Error bounds on the π population of N7 in uric acid

Uric acid, C₅H₄N₄O₃, has the SMILES O=c1[nH]c(=O)c2[nH]c(=O)[nH]c2[nH]1, whose order numbers its heavy atoms. It is held planar, with these (y, z) in Å: O1 (1.20, −3.24), C2 (0.63, −2.16), N3 (−0.75, −2.00), C4 (−1.53, −0.81), O5 (−2.75, −0.86), C6 (−0.69, 0.35), N7 (−1.01, 1.71), C8 (0.14, 2.48), O9 (0.27, 3.69), N10 (1.19, 1.52), C11 (0.67, 0.25), N12 (1.34, −0.95). Hydrogens lie on the outer bisectors, with N–H = 1.01 Å. Ĥ is the Coulomb Hamiltonian of 8 of its 16 valence π electrons (78 electrons in all are frozen) in 8 orbitals: π₅² π₆² π₇² π₈² of Hartree–Fock (RHF) in 6-31G, and the 4 virtual π combinations closest to the STO-3G space. Its rounded integrals define a finite-basis problem, not the continuum one. Energies are in mEh, with totals counted from E(RHF) = −633.823 Eh. The Fock levels are π₅ −499 (44% on N7), π₆ −471 (30% on N12), π₇ −446 (44% on N3), π₈ −328 (30% on C6), π₉ 145 (31% on C11), π₁₀ 200 (49% on C2), π₁₁ 249 (53% on C8) and π₁₂ 354. Percentages are uncertified weights of orbitals on atoms and, below, of vectors in excitations i → a of the RHF determinant (only the largest are listed).

ψ is the lowest of 1764 ¹A′ states (in Cs), and A is the π population of N7, the number of electrons in its atomic orbital. Operators are projected on these states. Atomic orbitals are the valence STO-3G functions, projected on all valence π orbitals, inactive ones included, and Löwdin-orthogonalized. Enclose ⟨A⟩ in ψ from the means E, a and standard deviations σ, Δ of Ĥ, A in trial states φ: configuration interaction truncated by excitation rank. A sharp floor under the second level may be used. Bounds are rounded outwards. Widths are taken from the printed bounds; other table entries, intermediate steps and diagnostics use unrounded values.

As an exception, ratios quoted in the text come from the printed numbers. Bounds on sin θ and the margin after ± are rounded up, and the worst-case cos θ down.

The one-electron matrix of A has the rounded eigenvalues 0 (×7), 0.752, and the frozen electrons add 0.495. Filling the unrounded ones from either end with 4 pairs gives A₋ = 0.49 ≤ A ≤ A₊ = 2. Shell by shell, RHF gives 0.4952 (frozen electrons) + 2×0.4374 (π₅) + 2×0.0089 (π₆) + 2×0.0018 (π₇) + 2×0.1614 (π₈) ≈ 1.714. The determinant's Δ² = 2×0.203² (π₅ → π₁₁) + 2×0.123² (π₈ → π₁₁) + 2×0.105² (π₅ → π₁₂) + 2×0.0990² (π₅ → π₉) + 2×0.0639² (π₈ → π₁₂) + 2×0.0601² (π₈ → π₉) + … ≈ 0.417², and its σ² = 185² is 7.5% π₈² → π₉², 7.0% π₇² → π₁₀² and 5.9% π₆² → π₁₁². The second ¹A′ level (81% π₈ → π₉), rounded down, is β = 239. A verified Cholesky factorization of Ĥ − β plus a rank-one term proves that only ψ lies below it (this step needs the whole matrix, and is not timed below).

Write ψ = φ cos θ + χ sin θ, with χ ⊥ φ. Any admixture of levels above β adds to the spread of φ's energy, so (Temple, Eckart) tan θ ≤ σ/(β − E), which for CISD is 46.27/(239 + 36.9): at worst, sin θ = 0.1654 and cos θ = 0.9862. If B ⪰ 0 has mean b in φ, Cauchy–Schwarz gives ⟨B⟩ ≥ ⟨ψ|B|φ⟩²/b ≥ (b cos θ − Δ sin θ)²/b for a positive bracket (Weinhold). Here a = 1.701 and Δ = 0.3977. For B = A − 0.49 the bracket is 1.211×0.9862 − 0.3977×0.1654 = 1.129, so ⟨A⟩ ≥ 0.49 + 1.129²/1.211 ≈ 1.54. For B = 2 − A the bracket is 0.299×0.9862 − 0.3977×0.1654 = 0.229, so ⟨A⟩ ≤ 2 − 0.229²/0.299 ≈ 1.83. Without Δ, the bound a ± (A₊ − A₋) sin θ = 1.701 ± 0.250 is 1.7 times as wide.

The same steps for each trial state, with the milliseconds taken to find it, give:
φ | dimension | ms | E | σ | a | Δ | sin θ ≤ | lower | upper
RHF | 1 | <0.1 | 0.0 | 185 | 1.714 | 0.417 | 0.613 | 0.90 | A₊
CISD | 153 | 1 | −36.9 | 46.3 | 1.701 | 0.398 | 0.166 | 1.54 | 1.83
CISDT | 569 | 19 | −37.4 | 39.5 | 1.701 | 0.397 | 0.142 | 1.56 | 1.81
CISDTQ | 1195 | 150 | −38.2 | 5.99 | 1.700 | 0.397 | 0.0217 | 1.682 | 1.718
CISDTQ5 | 1611 | 350 | −38.3 | 3.85 | 1.700 | 0.397 | 0.0139 | 1.689 | 1.712
CISDTQ56 | 1747 | 430 | −38.3 | 0.285 | 1.7003 | 0.397 | 0.00103 | 1.6995 | 1.7012

The RHF value, 1.7141002, is first excluded by CISDTQ5, and CISDTQ56 proves that correlation in this space lowers ⟨A⟩ by 0.0129 to 0.0147. The width at CISDTQ56 is 12% of 0.0138, the distance from RHF's 1.7141 to the uncertified true 1.7003.

Diagonalization (uncertified) gives E₀ = −38.26 and ⟨A⟩ = 1.70035, and locates the slack. For some of the trial states, the table compares the bound on sin θ that an exact E₀ would allow with the true value, and then shows what the error χ is made of and how much it changes ⟨A⟩:
φ | E − E₀ | Eckart's √((E − E₀)/(β − E₀)) | true sin θ | χ | unsigned cosine of χ and (A − a)φ | linear term, sin 2θ ⟨χ, Aφ⟩ | ⟨A⟩ − a
CISD | 1.3 | 0.070 | 0.030 | 55% quadruples | 0.027 | −0.00065 | −0.00091
CISDT | 0.89 | 0.057 | 0.023 | 94% quadruples | 0.034 | −0.00063 | −0.00081
CISDTQ | 0.015 | 0.0074 | 0.0026 | 66% 5-fold excitations | 0.012 | −2.5×10⁻⁵ | −2.9×10⁻⁵
CISDTQ5 | 0.0055 | 0.0045 | 0.0015 | 98% 6-fold excitations | 0.0067 | −7.7×10⁻⁶ | −9.0×10⁻⁶
CISDTQ56 | 2.5×10⁻⁵ | 0.00030 | 8.7×10⁻⁵ | 64% 7-fold excitations | 0.0021 | −1.4×10⁻⁷ | −1.5×10⁻⁷

At CISDT, the bound on sin θ is 6.2 times the truth: it allows for an error only 277 above E₀, while the root-mean-square excitation is 1690. For CISDT, (A − a)φ is 93% singles and χ mainly quadruples, and taking the two as parallel overstates the linear term 29-fold.

With CISDTQ56's sin θ ≤ 0.00103, the same quantity at some other places is bounded too:
place | range | RHF | a | Δ | lower | upper
O1 | [0.66, 2] | 1.507 | 1.5050 | 0.417 | 1.5041 | 1.5059
C2 | [0.77, 2] | 0.8096 | 0.82066 | 0.170 | 0.82030 | 0.82101
N3 | [0.68, 2] | 1.7071 | 1.6974 | 0.365 | 1.6966 | 1.6982
C4 | [0.74, 2] | 0.8101 | 0.82083 | 0.221 | 0.82037 | 0.82129
O5 | [0.62, 2] | 1.4714 | 1.4638 | 0.428 | 1.4628 | 1.4647
C6 | [0.38, 2] | 1.2341 | 1.2184 | 0.524 | 1.2173 | 1.2195
C8 | [0.74, 2] | 0.8379 | 0.8516 | 0.261 | 0.8511 | 0.8522

This proves the order {C2, C4} < C8 < C6 < O5 < O1 < N3 < N7.